A particle in an octomino

A · · ·
B C · ·
D · · ·
E F G H

A to H are unit squares. Bound the lowest eigenvalue λ of the continuum −∇² in the lettered region, with ψ = 0 on its walls. Which shared edges matter most to the lower bound?

Bounds are rounded outwards (lower ones down, upper ones up). Gaps, losses and percentages come from the printed bounds.

Enlarging the region lowers λ, so the enclosing 4×4 box gives λ ≥ π²(1/16 + 1/16) ≥ 1.233. Rounding it into a disc of the same area 8 also lowers it (Faber–Krahn), so λ ≥ 2.4048²π/8 ≥ 2.271. Along a wall-to-wall chord of length ℓ, the kinetic energy is at least π²/ℓ² per unit probability. Summed over the axis-parallel chords through a point, 1/ℓ² is 1/16 + 1/16 = 1/8 in E; 1/16 + 1/4 = 5/16 in B; 1/16 + 1 = 17/16 in A, D, F, G and H; 1/4 + 1 = 5/4 in C. So λ ≥ π²/8 ≥ 1.233.

The inscribed 1×4 rectangle ABDE gives λ ≤ 17π²/16 ≤ 10.49. A better trial state mixes the normalized ground states of three rectangles, each extended by zero: u₁ on ABDE (1×4, level 10.49), u₂ on EFGH (4×1, level 10.49) and u₃ on BC (2×1, level 12.34). Where they overlap, (∫uᵢuⱼ, ∫∇uᵢ·∇uⱼ) is (0.0576, 0.0712) for u₁u₂; (0.347, 1.08) for u₁u₃. These are rounded to the safe side, and ψ = 10u₁ + 3u₂ + 6u₃ has ∫ψ² ≥ 190.096 and ∫|∇ψ|² ≤ 1721.522, so λ ≤ 9.057.

Hersch's method gives each shared edge its own number p, and adds p∫ψ² over that edge to the energy on one side and −p∫ψ² on the other, which changes nothing in total. Each square then separates into intervals with these Robin coefficients at their ends (∞ at walls), and λ is at least the lowest square's level. The table gives each interval's two coefficients and its ground state, with rounded constants and coordinates measured within the square, and adds up the exact levels, each rounded down.

square | x ends: ground state | y ends: ground state | level ≥
A | (∞, ∞): sin(πx) | (−1.7, ∞): sinh(1.55(1−y)) | 9.86 − 2.42 = 7.44
B | (∞, 1.7): sin(2.22x) | (1.4, 1.7): cos(1.56y − 0.73) | 4.94 + 2.43 = 7.37
C | (−1.7, ∞): sinh(1.55(1−x)) | (∞, ∞): sin(πy) | −2.42 + 9.86 = 7.44
D | (∞, ∞): sin(πx) | (−0.1, −1.4): cosh(1.55y − 0.065) | 9.86 − 2.41 = 7.45
E | (∞, 1.5): sin(2.17x) | (∞, 0.1): sin(1.63y) | 4.72 + 2.66 = 7.38
F | (−1.5, 1.5): exp(−1.5x) | (∞, ∞): sin(πy) | −2.25 + 9.86 = 7.61
G | (−1.5, 1.7): sinh(1.49(1−x) + 1.4) | (∞, ∞): sin(πy) | −2.23 + 9.86 = 7.63
H | (−1.7, ∞): sinh(1.55(1−x)) | (∞, ∞): sin(πy) | −2.42 + 9.86 = 7.44

Hence λ ≥ 7.37, set by B. Subdividing tightens this. Each row below uses the optimal p on its grid for the lower bound, and Rayleigh–Ritz with piecewise biquadratic functions for the upper one. Graded parts grow as 1:3:5:… from both ends.

parts per side | numbers p | functions | lower | upper | gap/upper | time
1 | 7 | 15 | 7.41 | 8.31 | 11% | 7 ms
2 equal | 46 | 93 | 7.52 | 8.18 | 8.1% | 10 ms
4 equal | 220 | 441 | 7.77 | 8.10 | 4.1% | 30 ms
8 equal | 952 | 1905 | 7.92 | 8.08 | 2.0% | 90 ms
8 graded | 952 | 1905 | 7.992 | 8.059 | 0.83% | 80 ms
16 graded | 3952 | 7905 | 8.037 | 8.057 | 0.25% | 0.4 s

The certificate's 7.37 closes 88% of the gap between Faber–Krahn's 2.271 and the upper bound 8.057.

The undivided squares give 7.411 with optimal p. Here one edge at a time is held at p = 0, a plain Neumann cut, and the others are re-optimized.

edge | size of its best p | λ ≥ | loss
B–C | 1.71 | 5.536 | 1.875
A–B | 1.71 | 6.319 | 1.092
B–D | 1.43 | 6.354 | 1.057
E–F | 1.57 | 7.055 | 0.356
D–E | 0.07 | 7.307 | 0.104
F–G | 1.57 | 7.405 | 0.006
G–H | 1.71 | 7.410 | 0.001